Contact wells on a network of wires

(a) A network has the vertices A, B, C, D, wires of lengths AB = 2, AC = 2, AD = 1 and BC = 1, and no leads. A continuous ψ on it has the energy ∫ψ′² − Σgᵢψ(i)², with g = (1, 2, 3/2, 1/2) at the vertices. Enclose the lowest energy E₀.
(b) As in (a), with g = (1, 2, 2, 1/2).
(c) As in (a), with g = (1, 2, 3, 1/2).

Bounds are rounded outwards (lower ones down, upper ones up). Gaps and percentages come from the rounded numbers as printed.

(a) At fixed values v on the wells, the least ∫(ψ′² + κ²ψ²) is κv·Mv. A stretch of length L adds coth κL to M's diagonal at both ends and −1/sinh κL between them. So E₀ ≥ −κ² exactly when κM − diag g ≥ 0, and as no off-diagonal entry is positive it is enough that κ(Mv)ᵢ ≥ gᵢvᵢ for one positive v. Rational e^κ makes M rational.

κ = ln 4 gives (coth, 1/sinh) = (17/15, 8/15) for L = 1 and (257/255, 32/255) for L = 2. With v = (1, 1, 1, 1),
  (201/85) ln 4 ≥ 1, as (Mv)₁ = 803/255 − 32/255 − 32/255 − 8/15 = 201/85
  (126/85) ln 4 ≥ 2, as (Mv)₂ = −32/255 + 182/85 − 8/15 = 126/85
  (126/85) ln 4 ≥ 3/2, as (Mv)₃ = −32/255 − 8/15 + 182/85 = 126/85
  (3/5) ln 4 ≥ 1/2, as (Mv)₄ = −8/15 + 17/15 = 3/5
so E₀ ≥ −ln²4 > −1.922.

κ = ln(10/3) gives (coth, 1/sinh) = (109/91, 60/91) for L = 1 and (10081/9919, 1800/9919) for L = 2. With v = (1, 4, 3, 1),
  (12903/9919) ln(10/3) ≥ 1, as (Mv)₁ = 32043/9919 − 7200/9919 − 5400/9919 − 60/91 = 12903/9919
  (66428/9919) ln(10/3) ≥ 8, as (Mv)₂ = −1800/9919 + 87848/9919 − 180/91 = 66428/9919
  (5418/1417) ln(10/3) ≥ 9/2, as (Mv)₃ = −1800/9919 − 240/91 + 65886/9919 = 5418/1417
  (7/13) ln(10/3) ≥ 1/2, as (Mv)₄ = −60/91 + 109/91 = 7/13
so E₀ ≥ −ln²(10/3) > −1.450.

κ = ln 3 gives (coth, 1/sinh) = (5/4, 3/4) for L = 1 and (41/40, 9/40) for L = 2. Then v = (0, 1, 1, 0) has Mv = (−9/20, 61/40, 61/40, 0), and κv·Mv = (61/40 + 61/40) ln 3 < 2 + 3/2 = Σgv². So E₀ ≤ −ln²3 < −1.206.

So −1.450 ≤ E₀ ≤ −1.206, a gap of 17% of |E₀|. Numerically (uncertified) E₀ ≈ −1.4015. On the same scale the lower bounds −1.922 and −1.450 miss it by 37% and 3.5%, and the upper by 14%.

(b) κ = ln(11/3) gives (coth, 1/sinh) = (65/56, 33/56) for L = 1 and (7361/7280, 1089/7280) for L = 2. With v = (1, 4, 4, 1),
  (1017/728) ln(11/3) ≥ 1, as (Mv)₁ = 5793/1820 − 1089/1820 − 1089/1820 − 33/56 = 1017/728
  (8999/1456) ln(11/3) ≥ 8, as (Mv)₂ = −1089/7280 + 15811/1820 − 33/14 = 8999/1456
  (8999/1456) ln(11/3) ≥ 8, as (Mv)₃ = −1089/7280 − 33/14 + 15811/1820 = 8999/1456
  (4/7) ln(11/3) ≥ 1/2, as (Mv)₄ = −33/56 + 65/56 = 4/7
so E₀ ≥ −ln²(11/3) > −1.689.

κ = ln(7/2) gives (coth, 1/sinh) = (53/45, 28/45) for L = 1 and (2417/2385, 392/2385) for L = 2. Then v = (0, 1, 1, 0) has Mv = (−784/2385, 3742/2385, 3742/2385, 0), and κv·Mv = (3742/2385 + 3742/2385) ln(7/2) < 2 + 2 = Σgv². So E₀ ≤ −ln²(7/2) < −1.569.

So −1.689 ≤ E₀ ≤ −1.569, a gap of 7.3% of |E₀|. Numerically (uncertified) E₀ ≈ −1.6550. On the same scale the lower bound misses it by 2.1%, and the upper by 5.2%.

(c) κ = ln 7 gives (coth, 1/sinh) = (25/24, 7/24) for L = 1 and (1201/1200, 49/1200) for L = 2. With v = (1, 1, 1, 1),
  (267/100) ln 7 ≥ 1, as (Mv)₁ = 913/300 − 49/1200 − 49/1200 − 7/24 = 267/100
  (171/100) ln 7 ≥ 2, as (Mv)₂ = −49/1200 + 817/400 − 7/24 = 171/100
  (171/100) ln 7 ≥ 3, as (Mv)₃ = −49/1200 − 7/24 + 817/400 = 171/100
  (3/4) ln 7 ≥ 1/2, as (Mv)₄ = −7/24 + 25/24 = 3/4
so E₀ ≥ −ln²7 > −3.787.

κ = ln 5 gives (coth, 1/sinh) = (13/12, 5/12) for L = 1 and (313/312, 25/312) for L = 2. With v = (3, 20, 39, 2),
  (89/24) ln 5 ≥ 3, as (Mv)₁ = 241/26 − 125/78 − 25/8 − 5/6 = 89/24
  (2625/104) ln 5 ≥ 40, as (Mv)₂ = −25/104 + 1085/26 − 65/4 = 2625/104
  (11357/156) ln 5 ≥ 117, as (Mv)₃ = −25/104 − 25/3 + 651/8 = 11357/156
  (11/12) ln 5 ≥ 1, as (Mv)₄ = −5/4 + 13/6 = 11/12
so E₀ ≥ −ln²5 > −2.591.

κ = ln(9/2) gives (coth, 1/sinh) = (85/77, 36/77) for L = 1 and (6577/6545, 648/6545) for L = 2. Then v = (0, 1, 1, 0) has Mv = (−1296/6545, 10742/6545, 10742/6545, 0), and κv·Mv = (10742/6545 + 10742/6545) ln(9/2) < 2 + 3 = Σgv². So E₀ ≤ −ln²(9/2) < −2.262.

So −2.591 ≤ E₀ ≤ −2.262, a gap of 13% of |E₀|. Numerically (uncertified) E₀ ≈ −2.5695. On the same scale the lower bounds −3.787 and −2.591 miss it by 47% and 0.84%, and the upper by 12%.